BN¹¹⁺ at a bond length of 0.3: from a local energy fitted at a few configurations to a proof

An electron moves around two fixed nuclei on the z axis: A, of charge 7, at z = −0.15, and B, of charge 5, at z = 0.15. Its distances are a from A and b from B. E is the ground-state energy. In atomic units, without the constant Coulomb energy between A and B,
  H = −∇²/2 + V, with V = −7/a − 5/b.
A large variational calculation gives E ≈ −42.7664 (computed), and the continuum starts at 0. The task is to prove a lower bound without a basis set.

Use the prolate spheroidal coordinates λ = 10(a + b)/3 and μ = 10(a − b)/3, and let p = λ² − μ², so that λ ≥ 1, −1 ≤ μ ≤ 1 and V = 40μ/(3p) − 80λ/p. The lowest state is unique and has no nodes, so it is a function of λ and μ. With Δ = ∇²,
  |∇λ|² = 400(λ² − 1)/(9p), |∇μ|² = 400(1 − μ²)/(9p), ∇λ·∇μ = 0, Δλ = 800λ/(9p), Δμ = −800μ/(9p).

The local energy of φ = exp(−S) is
  W = Hφ/φ = V + ΔS/2 − |∇S|²/2.
For any state ψ of this form, integration by parts gives ⟨ψ|H − W|ψ⟩ = ∫|∇ψ − ψ∇φ/φ|²/2 ≥ 0, so E ≥ inf W (Barta's inequality). Here S must be finite inside the region. It may have cusps, but no kink across a surface, which would add a delta function to W. It is easy to choose the coefficients that maximize the lowest W on a sample of configurations, but that proves nothing, since the optimum tends to push W down wherever it is not sampled. So minimize W numerically to find a counterexample, a simple configuration where W is lower, add it to the sample, and optimize again. The coefficients are rounded one at a time, optimizing the rest again. Rounding can lower W a little. The final bound is a round number just below inf W, and its gap to E comes from the printed numbers. Where W can diverge, the constraint is that its leading coefficient is not negative. Limits are for ε → 0⁺.

Take S = αλ + βμ + γμ²/(5 + λ) + δμ⁵ + ημ²/λ, for which
  ∂S/∂λ = α − ημ²/λ² − γμ²/(5 + λ)²,
  ∂S/∂μ = β + 2ημ/λ + 5δμ⁴ + 2γμ/(5 + λ),
  ΔS = 800η(1 − μ²)/(9λp) + 800ημ²(λ² − 1)/(9λ³p) + 800αλ/(9p) − 800ημ²/(3λp) − 800βμ/(9p) + 8000δμ³(1 − μ²)/(9p) − 4000δμ⁵/(9p) + 800γ(1 − μ²)/(9p(5 + λ)) − 1600γμ²/(9p(5 + λ)) − 800γλμ²/(9p(5 + λ)²) + 800γμ²(λ² − 1)/(9p(5 + λ)³).
The last three terms of S were picked by scanning about 19 simple ones, with constants sized from the variational wave function. That scan already optimized S over all configurations, and proved E ≥ −44.03 with
  S = 1.27λ + 0.38μ − 2.28μ²/(5 + λ) − 0.02μ⁵ + 0.09μ²/λ.
Here the coefficients are found again from a sample, and the known optimum's gap to E sets how finely to round, and when to stop.

Begin with a sample of typical configurations, drawn at random from the variational wave function and moved to the nearest points of a coarse grid:
  λ = 1.2, μ = −0.5 (0.11 from A): W ≈ −86.3 + 44.8α + 18.7β + 1.23γ − 29.2δ + 2.38η − (2.87α − 0.0186γ − 0.498η)² − (3.74β − 0.604γ + 1.17δ − 3.12η)²
  λ = 1.2, μ = 1 (on the axis, 0.030 from B): W ≈ −187.9 + 121.2α − 101β − 35.55γ − 505.1δ − 226.8η − (4.714α − 0.1226γ − 3.274η)²
  λ = 3, μ = −1 (on the axis, 0.30 from A): W ≈ −31.67 + 16.67α + 5.556β − 1.563γ + 27.78δ − 3.909η − (4.714α − 0.07366γ − 0.5238η)²
  λ = 1.5, μ = −0.5 (0.15 from A): W ≈ −63.3 + 33.3α + 11.1β + 0.683γ − 17.4δ + 2.06η − (3.73α − 0.0221γ − 0.414η)² − (2.89β − 0.444γ + 0.902δ − 1.92η)²
  λ = 3, μ = −0.5 (0.38 from A): W ≈ −28.19 + 15.24α + 2.54β + 0.119γ − 3.968δ + 0.3762η − (4.507α − 0.01761γ − 0.1252η)² − (1.38β − 0.1725γ + 0.4313δ − 0.46η)²
  λ = 2, μ = 0 (in the midplane): W = −50α²/3 − 50β²/9 + 200α/9 + 100γ/63 + 50η/9 − 40

Round 1. The best coefficients for the sample are about η = 1.3, δ = −0.45, γ = −5.3, β = 0.573 and α = 0.742, and the lowest W in it is then −35.70. That is above the computed E, so W must be lower somewhere else.
A counterexample is λ = 1, μ = ε − 1 (at A), where
  εW → 200α/9 + 200β/9 − 650γ/81 + 1000δ/9 − 200η/3 − 140/3.
With these coefficients that is −110, so W → −∞. Add it to the sample.

Round 2. The best coefficients for the sample are about η = −1.1, δ = −0.23, γ = 5.1, β = 0.918 and α = 0.874, and the lowest W in it is then −40.72. That is above the computed E, so W must be lower somewhere else.
A counterexample is λ = 1.005, μ = −1 (on the axis, 0.00075 from A), where
  W ≈ −9350 + 4455.5α + 4433.4β − 1599.9γ + 22167δ − 13190η − (4.714α − 0.13073γ − 4.6673η)².
With these coefficients that is −209. Add it to the sample.

Round 3. The best coefficients for the sample are about η = −1.1, δ = −0.22, γ = 5.06, β = 0.883 and α = 0.883, and the lowest W in it is then −40.82. That is above the computed E, so W must be lower somewhere else.
A counterexample is λ = 1.05, μ = −1 (on the axis, 0.0075 from A), where
  W ≈ −949.59 + 455.28α + 433.6β − 155.58γ + 2168δ − 1200.5η − (4.714α − 0.12879γ − 4.2758η)².
With these coefficients that is −176. Add it to the sample.

Round 4. The best coefficients for the sample are about η = −1, δ = −0.17, γ = 4.19, β = 0.81 and α = 0.981, and the lowest W in it is then −41.61. That is above the computed E, so W must be lower somewhere else.
A counterexample is λ = 1.2, μ = −1 (on the axis, 0.030 from A), where
  W ≈ −248.48 + 121.21α + 101.01β − 35.551γ + 505.05δ − 226.81η − (4.714α − 0.12263γ − 3.2736η)².
With these coefficients that is −110.3. Add it to the sample.

Round 5. The best coefficients for the sample are about η = −0.15, δ = −0.079, γ = −0.93, β = 0.695 and α = 1.232, and the lowest W in it is then −42.92.
A counterexample is λ = 1, μ = 0.8 (between A and B, 0.030 from B), where
  W ≈ −192.59 + 123.46α − 98.765β − 21.125γ + 25.284δ − 192.59η − (4.714β + 1.2571γ + 9.6544δ + 7.5425η)².
With these coefficients that is −62.6. Add it to the sample.

Round 6. The best coefficients for the sample are about η = −0.19, δ = −0.047, γ = −0.71, β = 0.534 and α = 1.2315, and the lowest W in it is then −43.12.
A counterexample is λ = 1.3, μ = 0.9 (0.060 from B), where
  W ≈ −104.545 + 65.6566α − 45.4545β − 12.6909γ − 79.1591δ − 74.176η − (4.17424α − 0.0851885γ − 2.00067η)² − (2.19043β + 0.625837γ + 7.1857δ + 3.0329η)².
With these coefficients that is −52.32. Add it to the sample.

Round 7. The best coefficients for the sample are about η = 0.019, δ = −0.049, γ = −2.02, β = 0.457 and α = 1.2696, and the lowest W in it is then −43.75.
A counterexample is λ = 1.3, μ = 0.8 (0.075 from B), where
  W ≈ −88.889 + 55.026α − 33.862β − 6.9938γ + 8.6688δ − 42.286η − (3.8214α − 0.06162γ − 1.4472η)² − (2.7603β + 0.70102γ + 5.653δ + 3.3972η)².
With these coefficients that is −46.23. Add it to the sample.

Round 8. The best coefficients for the sample are about η = 0.071, δ = −0.018, γ = −2.08, β = 0.37 and α = 1.282, and the lowest W in it is then −43.82.
A counterexample is λ = 2, μ = −1 (on the axis, 0.15 from A), where
  W ≈ −57.8 + 29.6α + 14.8β − 4.71γ + 74.1δ − 16.7η − (4.71α − 0.0962γ − 1.18η)².
With these coefficients that is −44.98. Add it to the sample.

Round 9. The best coefficients for the sample are about η = 0.073, δ = −0.016, γ = −2.14, β = 0.37 and α = 1.257, and the lowest W in it is then −43.94.
A counterexample is λ = 1, μ = 0.9 (between A and B, 0.015 from B), where
  W ≈ −357.895 + 233.918α − 210.526β − 61.0136γ − 366.632δ − 523.977η − (4.71405β + 1.41421γ + 15.4644δ + 8.48528η)².
With these coefficients that is −44.40. Add it to the sample.

Round 10. The best coefficients for the sample are about η = 0.074, δ = −0.017, γ = −2.16, β = 0.37 and α = 1.258, and the lowest W in it is then −43.96.
A counterexample is λ = 1.7, μ = −1 (on the axis, 0.11 from A), where
  W ≈ −79.012 + 39.976α + 23.516β − 7.7623γ + 117.58δ − 32.452η − (4.714α − 0.10501γ − 1.6312η)².
With these coefficients that is −44.09. Add it to the sample.

Round 11. The best coefficients for the sample are about η = 0.083, δ = −0.019, γ = −2.22, β = 0.38 and α = 1.265, and the lowest W in it is then −43.96.
A counterexample is λ = 1, μ = 0.86 (between A and B, 0.021 from B), where
  W ≈ −263.185 + 170.678α − 146.783β − 38.1768γ − 118.765δ − 334.255η − (4.71405β + 1.35136γ + 12.8931δ + 8.10816η)².
With these coefficients that is −44.40. Add it to the sample.

Round 12. The best coefficients for the sample are about η = 0.074, δ = −0.016, γ = −2.16, β = 0.37 and α = 1.258, and the lowest W in it is then −43.98.
A counterexample is λ = 1.3, μ = −0.6 (0.11 from A), where
  W ≈ −84.21 + 43.44α + 20.05β − 0.7852γ − 33.2δ − 7.532η − (3.395α − 0.0308γ − 0.7233η)² − (3.27β − 0.6229γ + 2.119δ − 3.019η)².
With these coefficients that is −44.11. Add it to the sample.

Round 13. The best coefficients for the sample are about η = 0.075, δ = −0.017, γ = −2.17, β = 0.38 and α = 1.266, and the lowest W in it is then −44.00.
A counterexample is λ = 1.6, μ = 0.9 (0.11 from B), where
  W ≈ −66.286 + 40.635α − 22.857β − 6.1466γ − 39.806δ − 27.721η − (4.4508α − 0.082763γ − 1.4083η)² − (1.5533β + 0.42362γ + 5.0956δ + 1.7474η)².
With these coefficients that is −44.26. Add it to the sample.

Round 14. The best coefficients for the sample are about η = 0.08, δ = −0.02, γ = −2.22, β = 0.38 and α = 1.262, and the lowest W in it is then −43.97.
No configuration is much lower now. With S = 1.262λ + 0.38μ − 2.22μ²/(5 + λ) − 0.02μ⁵ + 0.08μ²/λ, the inequality W ≥ −44.1, with its denominators cleared, was verified rigorously for all configurations by Bernstein subdivision. That proves E ≥ −44.1, which leaves a gap of 1.3 to the computed E. This bound is worse than the −44.03 that the scan had already proved. Without rounding, the lowest W in the sample could reach −43.96 (computed). So no coefficients can give more than about that, and the rest of the gap needs more terms.